Effective mass along ∇x from the ground state's density, in a hexagonal lattice with plane group p6mm

In the infinite continuum, H = −∇² + (∇²√ρ)/√ρ has ground state √ρ, where

ρ = 1 + 0.5 C₁
C₁ = cos x + cos y + cos(x − y)

The coordinates are the phases of the reciprocal basis vectors, in which ∇² = ∂x² + ∂x∂y + ∂y². For small k along ∇x the lowest band is φ|k|². Bound φ = m/m*, which is also a mean-field condensate's superfluid fraction at this density.

Bounds are rounded outwards (lower ones down, upper ones up). Percentages come from the printed numbers.

For periodic u, the state √ρ exp(iκ(x + u)) has energy κ²J, where J = ⟨ρ|∇(x + u)|²⟩ is a mean over the cell. The best u is exact to order κ², so φ = min J. Subdivision and a term-by-term estimate prove 0.24 ≤ ρ ≤ 2.5, so φ ≥ 0.24. By Cauchy–Schwarz, any conserved current also gives a lower bound. A uniform one gives φ ≥ 1/⟨1/ρ⟩ ≥ 0.69. At fixed x, ρ averages to 1 + 0.5 cos x, so the best u(x) gives the harmonic mean of that, φ ≤ 0.87.

Any u has a residual r = ∇·ρ∇(x + u), and correcting it would lower J by exactly ⟨r (−∇·ρ∇)⁻¹ r⟩. Replacing ρ there by its extremes puts the minimum between J − R/0.24 and J − R/2.5, where R = ⟨r (−∇²)⁻¹ r⟩. These five waves are needed, with −∇²f = tf:

wave | t | mean square
f₁ = sin x | 1 | 1/2
f₂ = sin y + sin(x − y) | 1 | 1
f₃ = sin(2x − y) + sin(x + y) | 3 | 1
f₄ = sin 2x | 4 | 1/2
f₅ = sin 2y + sin(2x − 2y) | 4 | 1

∇x·∇C₁ = −f₁ − 0.5 f₂. So u = 0 has r = −0.5 f₁ − 0.25 f₂ and R = 0.5²×(1/2)/1 + 0.25²×1/1 ≈ 0.1875, giving 0.21 ≤ φ ≤ 0.93, which gains nothing from below. Next vary u in f₁ and f₂.

−∇·(C₁∇f₁) = (1/4) f₂ + (3/4) f₃ + f₄
−∇·(C₁∇f₂) = (1/2) f₁ − (1/4) f₂ + (3/4) f₃ + f₅

With coefficients c₁ and c₂, J = 1 + 0.5 c₁ + 0.5 c₂ + 0.5 c₁² + 0.25 c₁c₂ + 0.875 c₂². Near its minimum, u = −0.44 f₁ − 0.22 f₂ has J ≈ 0.833 and
r = −0.005 f₁ − 0.0025 f₂ + 0.2475 f₃ + 0.22 f₄ + 0.11 f₅.
Then R ≈ 0.029513 (its largest parts being 69% from f₃, 20% from f₄ and 10% from f₅), so 0.71 ≤ φ ≤ 0.83. The best u has the symmetry of ∇x·∇ρ, and all such waves up to a cutoff give:

symmetrized waves in u | J ≤ | φ ≥ | φ ≤ | width/(1 − φ) | time
2 with t ≤ 1 | 0.84 | 0.70 | 0.83 | 65% | 1 ms
5 with t ≤ 4 | 0.807 | 0.786 | 0.805 | 9.6% | 0.9 ms
11 with t ≤ 12 | 0.80177 | 0.80111 | 0.80171 | 0.30% | 0.8 ms
25 with t ≤ 27 | 0.801527 | 0.801508 | 0.801525 | 0.0086% | 6 ms
57 with t ≤ 61 | 0.80151958 | 0.80151950 | 0.80151957 | 3.5×10⁻⁵% | 2 ms

So 1.24763017 ≤ m*/m ≤ 1.24763029. Second order in ρ − 1 gives 1 − 0.1875, which is provably too high, by about 5.5% of 1 − φ.

Changing the modulation gives:

ρ | second order | certified φ
1 + 0.25 C₁ | 0.953 | [0.953, 0.954]
1 − 0.25 C₁ | 0.953 | [0.946, 0.947]